Effective mass along ∇x from the ground state's density, in a hexagonal lattice with space group P6₃mc

In the infinite continuum, H = −∇² + (∇²√ρ)/√ρ has ground state √ρ, where

ρ = 1 + 0.3 C₁ + 0.25 C₂
C₁ = [sin x − sin y − sin(x − y)] cos z
C₂ = sin 2z

The coordinates are the phases of the reciprocal basis vectors, in which ∇² = ∂x² + ∂x∂y + ∂y² + 0.5∂z². For small k along ∇x the lowest band is φ|k|². Bound φ = m/m*, which is also a mean-field condensate's superfluid fraction at this density.

Bounds are rounded outwards (lower ones down, upper ones up). Percentages come from the printed numbers.

For periodic u, the state √ρ exp(iκ(x + u)) has energy κ²J, where J = ⟨ρ|∇(x + u)|²⟩ is a mean over the cell. The best u is exact to order κ², so φ = min J. Subdividing the cell proves 0.1 ≤ ρ ≤ 1.9, so φ ≥ 0.1. By Cauchy–Schwarz, any conserved current also gives a lower bound. A uniform one gives φ ≥ 1/⟨1/ρ⟩ ≥ 0.85. At fixed x, ρ averages to 1, so no u(x) improves on φ ≤ 1.

Any u has a residual r = ∇·ρ∇(x + u), and correcting it would lower J by exactly ⟨r (−∇·ρ∇)⁻¹ r⟩. Replacing ρ there by its extremes puts the minimum between J − R/0.1 and J − R/1.9, where R = ⟨r (−∇²)⁻¹ r⟩. These 16 waves are needed, with −∇²f = tf:

wave | t | mean square
f₁ = cos x cos z | 1.5 | 1/4
f₂ = cos y cos z + cos(x − y) cos z | 1.5 | 1/2
f₃ = sin x | 1 | 1/2
f₄ = sin y + sin(x − y) | 1 | 1
f₅ = cos x sin z | 1.5 | 1/4
f₆ = cos y sin z + cos(x − y) sin z | 1.5 | 1/2
f₇ = sin(2x − y) + sin(x + y) | 3 | 1
f₈ = sin x cos 2z | 3 | 1/4
f₉ = sin y cos 2z + sin(x − y) cos 2z | 3 | 1/2
f₁₀ = sin 2x | 4 | 1/2
f₁₁ = sin 2y + sin(2x − 2y) | 4 | 1
f₁₂ = sin(2x − y) cos 2z + sin(x + y) cos 2z | 5 | 1/2
f₁₃ = cos x sin 3z | 5.5 | 1/4
f₁₄ = cos y sin 3z + cos(x − y) sin 3z | 5.5 | 1/2
f₁₅ = sin 2x cos 2z | 6 | 1/4
f₁₆ = sin 2y cos 2z + sin(2x − 2y) cos 2z | 6 | 1/2

∇x·∇C₁ = f₁ − 0.5 f₂ and ∇x·∇C₂ = 0. So u = 0 has r = 0.3 f₁ − 0.15 f₂ and R = 0.3²×(1/4)/1.5 + 0.15²×(1/2)/1.5 ≈ 0.02250, giving 0.775 ≤ φ ≤ 0.989, which gains nothing from below. Next vary u in f₁ and f₂.

−∇·(C₁∇f₁) = (1/8) f₄ − (3/8) f₇ + (3/8) f₉ + (1/2) f₁₀ − (5/8) f₁₂ + (3/4) f₁₅
−∇·(C₂∇f₁) = (1/4) f₅ + (5/4) f₁₃
−∇·(C₁∇f₂) = −(1/4) f₃ + (1/8) f₄ + (3/8) f₇ − (3/4) f₈ + (3/8) f₉ − (1/2) f₁₁ + (5/8) f₁₂ − (3/4) f₁₆
−∇·(C₂∇f₂) = (1/4) f₆ + (5/4) f₁₄

With coefficients c₁ and c₂, J = 1 − 0.15 c₁ + 0.15 c₂ + 0.375 c₁² + 0.75 c₂². Near its minimum, u = 0.2 f₁ − 0.1 f₂ has J ≈ 0.9775 and
r = −0.0075 f₃ − 0.00375 f₄ − 0.0125 f₅ + 0.00625 f₆ + 0.03375 f₇ − 0.0225 f₈ − 0.01125 f₉ − 0.03 f₁₀ − 0.015 f₁₁ + 0.05625 f₁₂ − 0.0625 f₁₃ + 0.03125 f₁₄ − 0.045 f₁₅ − 0.0225 f₁₆.
Then R ≈ 0.00140 (its largest parts being 27% from f₇, 23% from f₁₂ and 13% from f₁₃), so 0.963 ≤ φ ≤ 0.977. The best u has the symmetry of ∇x·∇ρ, and all such waves up to a cutoff give:

symmetrized waves in u | J ≤ | φ ≥ | φ ≤ | width/(1 − φ) | time
8 with t ≤ 1.5 | 0.978 | 0.964 | 0.977 | 53% | 0.5 ms
19 with t ≤ 4 | 0.9768 | 0.9686 | 0.9764 | 32% | 0.5 ms
48 with t ≤ 7.5 | 0.97583 | 0.97493 | 0.97578 | 3.5% | 0.7 ms
108 with t ≤ 13.5 | 0.97571 | 0.97553 | 0.97570 | 0.70% | 1 ms
240 with t ≤ 25 | 0.975679 | 0.975655 | 0.975678 | 0.095% | 3 ms
552 with t ≤ 43.5 | 0.9756746 | 0.9756721 | 0.9756745 | 0.0099% | 12 ms

So 1.0249319 ≤ m*/m ≤ 1.0249346. Second order in ρ − 1 gives 1 − 0.02250, which is provably too high, by about 7.5% of 1 − φ. Along ∇z, φ lies in [0.9411, 0.9412], so that direction is heavier.

Changing the modulation gives:

ρ | second order | certified φ
1 + 0.15 C₁ + 0.125 C₂ | 0.9944 | [0.9942, 0.9943]
1 + 0.25 C₂ | 1 | 1
1 + 0.3 C₁ | 0.9775 | [0.9761, 0.9762]